The best shape of cluster for the Hubbard model on the kagome strip at n = 1

Spin-½ electrons move on an infinite one-dimensional lattice with sites A, B, C, D and E in each cell. Each cell's bonds, with the far end's cell offset in brackets, are of three types:
  α (spokes): A–B, A–C, A–D, A–E
  β (edges): B–D, C–E
  γ (edges): D–B(1), E–C(1)
Coordination numbers are 4 for A, and 3 for B, C, D and E.

  H = −Σ_bonds t T_ij + Σ_sites U d_i,

with T_ij = Σ_σ (c†_iσ c_jσ + h.c.), n_i = n_i↑ + n_i↓ and d_i = n_i↑ n_i↓. Here t = 1 and U = 16. There is n = 1 electron per site, and e is the ground-state energy per site.

Which of these clusters of seven sites gives the highest lower bound on e? Sites are named by position, so B1 is site B of cell 1.
  (a) A0 D0 B1 D1 B2 D2 B3
  (b) A0 D0 E0 B1 D1 A2 B2
  (c) A0 D0 E0 B1 C1 D1 B2
  (d) B0 D0 A1 B1 D1 B2 D2
  (e) A0 B0 D0 A1 B1 E1 C2
  (f) B0 D0 A1 B1 C1 D1 B2
  (g) A0 B0 C0 D0 E0 A1 B1
  (h) A0 B0 D0 E0 A1 B1 C1
  (i) A0 B0 C0 D0 E0 B1 C1

Bounds are rounded outwards (lower ones down, upper ones up). Gaps come from the printed numbers.

Averaging a ground state over the lattice's symmetries keeps its energy and gives equivalent terms equal means. The equivalent sites are B ~ C ~ D ~ E. So if a cluster operator h has the same total coefficient, for each type of term, as one cell of H − μ Σ n_i, then 5e − 5μ = ⟨h⟩, which is at least the lowest level λ of h over all sectors of particle number and Sᶻ. Each bound has its own best μ, and a cluster's means refer to a mixture of the lowest states of h with the right density. A cell has four α bonds, two β bonds and two γ bonds, so with the sites numbered as listed, equal weights are:
cluster | bonds | shape | weight of a bond (α, β, γ) | of a site (A, B)
(a) | α 12, β 34 56, γ 23 45 67 | path | 4, 1, 2/3 | 1, 2/3
(b) | α 12 13 67, β 45, γ 24 57 | path | 4/3, 2, 1 | 1/2, 4/5
(c) | α 12 13, β 46, γ 24 35 67 | path | 2, 2, 2/3 | 1, 2/3
(d) | α 34 35, β 12 45 67, γ 24 56 | triangle, four dangling sites | 2, 2/3, 1 | 1, 2/3
(e) | α 12 13 45 46, β 23, γ 35 67 | triangle, four dangling sites | 1, 2, 1 | 1/2, 4/5
(f) | α 34 35 36, β 12 46, γ 24 67 | triangle, four dangling sites | 4/3, 1, 1 | 1, 2/3
(g) | α 12 13 14 15 67, β 24 35, γ 47 | two triangles, two dangling sites | 4/5, 1, 2 | 1/2, 4/5
(h) | α 12 13 14 56 57, β 23, γ 36 47 | triangle, 6-ring | 4/5, 2, 1 | 1/2, 4/5
(i) | α 12 13 14 15, β 24 35, γ 46 57 | two triangles, two dangling sites | 1, 1, 1 | 1, 2/3

Upper bounds come from trial states. Uncorrelated sites, filled at random so as to minimize just the on-site terms, have energy 0. A Hartree–Fock state in a doubled cell (local spins up to 0.49, hardly any net spin) gives e ≤ −0.1616. Matrix-product states of bond dimension 16, 40 and 100 give e ≤ −0.1986, −0.2105 and −0.2123. A gap is the distance from a lower bound to −0.2123, relative to the energy 0.2123 gained over the uncorrelated sites.

Each bound is at its best μ. N lists the particle numbers in one optimal mixture, with uncertified probabilities.
cluster | equal weights | optimized weights | gap | N | seconds
(a) | −0.9239 | −0.6939 | 227% | 6 (0.036), 7 (0.929), 8 (0.035) | 2
(b) | −0.5867 | −0.5093 | 140% | 6 (0.023), 7 (0.954), 8 (0.023) | 2
(c) | −0.6442 | −0.5055 | 138% | 6 (0.035), 7 (0.930), 8 (0.035) | 2
(d) | −0.4696 | −0.2704 | 27% | 7 (0.997), others (0.003) | 3
(e) | −0.4482 | −0.2808 | 32% | 6 (0.01), 7 (0.98), 8 (0.01) | 3
(f) | −0.3855 | −0.2511 | 18% | 6 (0.01), 7 (0.98), 8 (0.01) | 3
(g) | −0.4058 | −0.2473 | 16% | 6 (0.01), 7 (0.98), 8 (0.01) | 3
(h) | −0.4217 | −0.2619 | 23% | 6 (0.005), 7 (0.990), others (0.005) | 4
(i) | −0.3145 | −0.2392 | 13% | 7 | 1

Cluster (i) is best either way. Reweighting helps (a) most, by 0.2300.

The weights of (a), at μ = 8, round to
  h = −4 T_12 − 1.95 T_34 − 0.05 T_56 − 1.62 T_23 − 0.37 T_45 − 0.01 T_67 + 16 d_1 + 37.21 d_2 + 16.3 d_3 + 9.89 d_4 + 0.44 d_5 + 0.16 d_6 − 8 n_1 − 18.61 n_2 − 8.15 n_3 − 4.94 n_4 − 0.22 n_5 − 0.08 n_6.
With 0, 1, 2, … electrons the lowest levels are about 0.00, −20.15, −29.97, −38.06, −43.14, −43.37, −43.469, −43.469, −43.469, −43.37, −43.14, −38.06, −29.96, −20.14, 0.00. The proved minimum gives e ≥ [−43.4694 + 8 × 5]/5 ≥ −0.6939.

The weights of (g), at μ = 7.98, round to
  h = −0.8 T_12 − 0.86(T_13 + T_15)/2 − 2.19 T_14 − 0.15 T_67 − 1.86 T_24 − 0.14 T_35 − 2 T_47 + 16 d_1 + 3.35 d_2 + 1.96(d_3 + d_5)/2 + 53.69 d_4 + 5 d_7 − 7.98 n_1 − 1.88 n_2 − 0.88(n_3 + n_5)/2 − 26.74 n_4 − 2.42 n_7.
The levels are about 0.00, −27.30, −35.87, −38.47, −40.19, −40.87, −41.129, −41.138, −41.127, −40.67, −39.99, −38.50, −35.69, −27.28, 0.20. The proved minimum gives e ≥ [−41.1384 + 7.98 × 5]/5 ≥ −0.2477. A separate certificate, not shown, has less rounded coefficients, and its own minimum over all particle numbers gives −0.2473.

For (i), at μ = 8.36, h is the sum over rows of the coefficient times the average of the operators.
operators | equal share | mean at equal shares (uncertified) | optimized coefficient, rounded
T_ij on α bonds, total −4:
  T_12, T_13 | 1/2 | 0.42 | −1.2
  T_14, T_15 | 1/2 | 0.14 | −2.8
d_i on B, C, D and E, total 64:
  d_2, d_3 | 1/3 | 0.01 | 4.71
  d_4, d_5 | 1/3 | 0.03 | 57.79
  d_6, d_7 | 1/3 | 0.02 | 1.5
n_i on B, C, D and E, total −33.44:
  n_2, n_3 | 1/3 | 1.00 | −3.08
  n_4, n_5 | 1/3 | 1.00 | −29.26
  n_6, n_7 | 1/3 | 1.00 | −1.1
The terms that leave no choice add −2(T_24 + T_35)/2 − 2(T_46 + T_57)/2 + 16 d_1 − 8.36 n_1.
The levels are about 0.00, −15.37, −30.18, −38.61, −40.40, −41.77, −42.39, −42.996, −42.81, −42.52, −41.63, −40.63, −32.95, −18.51, −3.60. The proved minimum gives e ≥ [−42.9960 + 8.36 × 5]/5 = −0.2392. Equal weights let ⟨T_12⟩ exceed ⟨T_14⟩ by 0.28, and the optimum brings both to about 0.25.

The gap 0.0269 of (i) splits among the terms of H by the difference of their uncertified means:
term | coefficient per site | mean in the bound | in the best trial state | part of the gap
T_ij on α bonds | −0.8 | 0.25199 | 0.24423 | 0.0062
T_ij on β bonds | −0.4 | 0.24969 | 0.15772 | 0.0368
T_ij on γ bonds | −0.4 | 0.47752 | 0.40431 | 0.0293
d_i on A | 3.2 | 0.01674 | 0.01433 | −0.0077
d_i on B, C, D and E | 12.8 | 0.01561 | 0.01266 | −0.0378
These approximate parts add up to 0.0268.

Two shapes can share H, each adding its own λ. Pairing (i) with (f) gives −0.2385 and with (d) −0.2387, and pairing it with (a), (b), (c), (e), (g) or (h) gains nothing at this precision.

Result: −0.2385 ≤ e ≤ −0.2123, a gap of 12%. The lower bound comes from pairing (i) with (f), by a separate certificate that is not shown. The best mean-field energy found, −0.1616, is too high by 0.0507 to 0.0769.

With U set to zero, the optimized bounds become (a) −2.4997, (b) −2.1519, (c) −2.1582, (d) −1.7455, (e) −1.7697, (f) −1.7278, (g) −1.7195, (h) −1.7401 and (i) −1.7077, so the lead is unchanged.